A waveguide of width 3 with two bulges

x | 0 | 1 | 2 | 8 | 12 | 13 | 16
ceiling | 3 | 6 | 6 | 5 | 3 | 4 | 3
floor | 0 | 0 | 0 | 0 | 0 | 0 | 0

Two hard walls run straight between these heights, and level beyond them. Bound the eigenvalues λₙ of −∇² below the continuum.

Bounds are rounded outwards (lower ones down, upper ones up), and all levels with the potential V are rounded down. Gaps and percentages come from the printed numbers.

The continuum's edge is π²/9 = 1.096623. A cross-section of width w costs at least V = π²/w², so the lowest level of −f″ + Vf is a lower bound. Trial states f(x) times the local transverse ground state instead see W = V + (π²(a² + ab + b²)/3 + (a − b)²/4)/w², where a and b are the floor's and ceiling's slopes. So every level of −f″ + Wf is an upper bound (Born–Huang).

x | w | a, b | Ww²
0 to 1 | 3 to 6 | 0, 3 | 4π² + 9/4 = 41.73
1 to 2 | 6 | 0, 0 | π² = 9.870
2 to 8 | 6 to 5 | 0, −1/6 | 109π²/108 + 1/144 = 9.968
8 to 12 | 5 to 3 | 0, −1/2 | 13π²/12 + 1/16 = 10.75
12 to 13 | 3 to 4 | 0, 1 | 4π²/3 + 1/4 = 13.41
13 to 16 | 4 to 3 | 0, −1/3 | 28π²/27 + 1/36 = 10.26

At the energy edge − κ², the solution that decays on the left starts with f′/f = κ. By Sturm, a level lies lower exactly if f has a node or ends with f′/f < −κ. In unit steps, integrate with each step's least V at κ = 0.85, and with its largest W at κ = 0.8. The integration carries unrounded values.

to x | w there | least V | f′/f | largest W | f′/f
1 | 6 | 0.274 | 0.397 | 4.636 | 2.015
2 | 6 | 0.274 | 0.208 | 0.274 | 0.578
3 | 35/6 | 0.274 | 0.086 | 0.293 | 0.251
4 | 17/3 | 0.290 | −0.0003 | 0.310 | 0.077
5 | 11/2 | 0.307 | −0.069 | 0.330 | −0.051
6 | 16/3 | 0.326 | −0.126 | 0.350 | −0.171
7 | 31/6 | 0.347 | −0.176 | 0.373 | −0.311
8 | 5 | 0.370 | −0.219 | 0.399 | −0.542
9 | 9/2 | 0.395 | −0.253 | 0.531 | −0.995
10 | 4 | 0.487 | −0.190 | 0.672 | −11.2
11 | 7/2 | 0.617 | 0.042 | 0.878 | node
12 | 3 | 0.806 | 0.406 | 1.195 | –
13 | 4 | 0.617 | 0.458 | 1.490 | –
14 | 11/3 | 0.617 | 0.480 | 0.763 | –
15 | 10/3 | 0.734 | 0.561 | 0.924 | –
16 | 3 | 0.888 | 0.676 | 1.140 | –

The first ends above −0.85 with no node, so no level is below 0.3741. The second has a node, so λ₁ ≤ 0.4567. These and finer steps give these levels, where with V only the first is a bound:

step | levels with V | with W
1 | 0.3794, 0.5696, 0.7749, 0.9272 | 0.4492, 0.7409, 1.0764
1/4 | 0.3921, 0.5989, 0.8349, 0.9726 | 0.4299, 0.6938, 0.9925, 1.09244
1/32 | 0.3965, 0.6090, 0.8544, 0.9887 | 0.4252, 0.6822, 0.9689, 1.0802

Cutting off a lead 1.5 widths down with a Robin wall of coefficient κ leaves a tail that costs at least its threshold minus κ². So λₙ is at least the smaller of that and the cut region's n-th level, which finite elements bound by Lehmann–Goerisch. The same functions, with tails that decay at the rate κ, give upper bounds. Binding is the edge minus the upper bound.

n | κ | lower | upper | binding/edge | gap/binding
1 | 0.8234 | 0.418364 | 0.418366 | 61.8% | 0.00029%
2 | 0.6598 | 0.661121 | 0.661131 | 39.7% | 0.0023%
3 | 0.4214 | 0.91881 | 0.91893 | 16.2% | 0.068%
4 | 0.2406 | 1.03862 | 1.03868 | 5.28% | 0.10%

Neumann cuts at x = 0 and 16 leave level 5 at or above 1.236, so exactly four levels lie below the edge. Of the binding energies of the first four, in steps of 1/32, V gives 103%, 112%, 136% and 186%, and W gives 99%, 95%, 72% and 28%.